Matching powers in a factorization for a decic potential in three dimensions

(a) A particle in three dimensions has H = −∇² + V with V = r¹⁰/4 − 3r⁸ + 15r⁶/2 + 13r⁴/2 + 69r²/4 (ħ²/2m = 1). E₀ is its lowest energy. Choose the factorization so as to cancel as much of V as possible. Does it give E₀ exactly?
(b) A particle in three dimensions has H = −∇² + V with V = r¹⁰/4 − 3r⁸ + 15r⁶/2 + 11r⁴/2 + 93r²/4 (ħ²/2m = 1). E₀ is its lowest energy with angular momentum ℓ = 1. The rest is as in (a).

Bounds are rounded outwards (lower ones down, upper ones up). Gaps and percentages come from the rounded numbers as printed.

(a) The ground state has no node, so work among radial states. Here ∇²ψ = ψ″ + 2ψ′/r, with weight r².

For real W(r), integrating ‖ψ′ + Wψ‖² by parts gives H = A†A + U, with A = d/dr + W and U = V + div W − W², where div W = W′ + 2W/r (it is enough to treat ψ that vanish near r = 0). As A†A ≥ 0, E₀ ≥ inf U, and a number lies under U if the difference can be written with no negative term. Take W = ar⁵ + br³ + kr, and cancel the coefficients in U of
  r¹⁰: 1/4 − a² = 0, take a = 1/2
  r⁸: −2ab − 3 = −b − 3 = 0, so b = −3
  r⁶: −2ak − b² + 15/2 = −k − 3/2 = 0, so k = −3/2

With W = r⁵/2 − 3r³ − 3r/2,
  div W = 7r⁴/2 − 15r² − 9/2 and W² = r¹⁰/4 − 3r⁸ + 15r⁶/2 + 9r⁴ + 9r²/4
  U = r⁴ − 9/2
  U + 9/2 = r⁴ ≥ 0
so E₀ ≥ −9/2 = −4.5, though not with equality, as U isn't constant.

It pays to cancel less. For W = r⁵/3 − 17r³/6 + 31r/6,
  div W = 7r⁴/3 − 85r²/6 + 31/2 and W² = r¹⁰/9 − 17r⁸/9 + 413r⁶/36 − 527r⁴/18 + 961r²/36
  U = 5r¹⁰/36 − 10r⁸/9 − 143r⁶/36 + 343r⁴/9 − 425r²/18 + 31/2
  U − 8 = (r² − 33/5)²[(352/981)(r² − 109/160)² + 5r⁶/36 + 713r⁴/1962] + (1/32)(r² − 421/225)² + 2767/20250 ≥ 0
so E₀ ≥ 8.

Upper bound. The mean energy of any trial state is at least E₀. The state ψ = e^(−ar²/2) has ⟨rⁿ⁺²⟩/⟨rⁿ⟩ = (n + 3)/(2a), and kinetic energy 3a/2. So ⟨H⟩ = 3a/2 + 10395/(128a⁵) − 2835/(16a⁴) + 1575/(16a³) + 195/(8a²) + 207/(8a), which has a minimum near a = 5.26, and a = 5 gives E₀ ≤ 15/2 + 2079/80000 − 567/2000 + 63/80 + 39/40 + 207/40 < 14.18.

So 8.00 ≤ E₀ ≤ 14.18, a gap of 27% of the zero-point energy (22.6). Numerically (uncertified) E₀ ≈ 14.123. On the same scale the lower bounds −4.50 and 8.00 miss it by 82% and 27%, and the upper by 0.25%.

(b) Writing ψ = rYf(r), with Y a spherical harmonic, makes f a radial function in 5 dimensions, with ∇²f = f″ + 4f′/r and weight r⁴.

For real W(r), integrating ‖f′ + Wf‖² by parts gives H = A†A + U, with A = d/dr + W and U = V + div W − W², where div W = W′ + 4W/r (it is enough to treat f that vanish near r = 0). Take W = ar⁵ + br³ + kr, and cancel the coefficients in U of
  r¹⁰: 1/4 − a² = 0, take a = 1/2
  r⁸: −2ab − 3 = −b − 3 = 0, so b = −3
  r⁶: −2ak − b² + 15/2 = −k − 3/2 = 0, so k = −3/2

With W = r⁵/2 − 3r³ − 3r/2,
  div W = 9r⁴/2 − 21r² − 15/2 and W² = r¹⁰/4 − 3r⁸ + 15r⁶/2 + 9r⁴ + 9r²/4
  U = r⁴ − 15/2
  U + 15/2 = r⁴ ≥ 0
so E₀ ≥ −15/2 = −7.5, though not with equality, as U isn't constant.

It pays to cancel less. For W = r⁵/2 − 4r³ + 5r,
  div W = 9r⁴/2 − 28r² + 25 and W² = r¹⁰/4 − 4r⁸ + 21r⁶ − 40r⁴ + 25r²
  U = r⁸ − 27r⁶/2 + 50r⁴ − 119r²/4 + 25
  U − 161/8 = r⁸ − 27r⁶/2 + 50r⁴ − 119r²/4 + 39/8 = (r⁴ − 27r²/4 + 11/5)² + (3/80)(r² − 2/3)² + 11/600 ≥ 0
so E₀ ≥ 161/8 = 20.125.

Upper bound. The state f = e^(−ar²/2) has ⟨rⁿ⁺²⟩/⟨rⁿ⟩ = (n + 5)/(2a), and kinetic energy 5a/2. So ⟨H⟩ = 5a/2 + 45045/(128a⁵) − 10395/(16a⁴) + 4725/(16a³) + 385/(8a²) + 465/(8a), which has a minimum near a = 5.95, and a = 6 gives E₀ ≤ 15 + 5005/110592 − 385/768 + 175/128 + 385/288 + 155/16 < 26.936.

So 20.125 ≤ E₀ ≤ 26.936, a gap of 17% of the height above the bottom of the well (39.2). Numerically (uncertified) E₀ ≈ 26.8973. On the same scale the lower bounds −7.500 and 20.125 miss it by 88% and 17%, and the upper by 0.099%.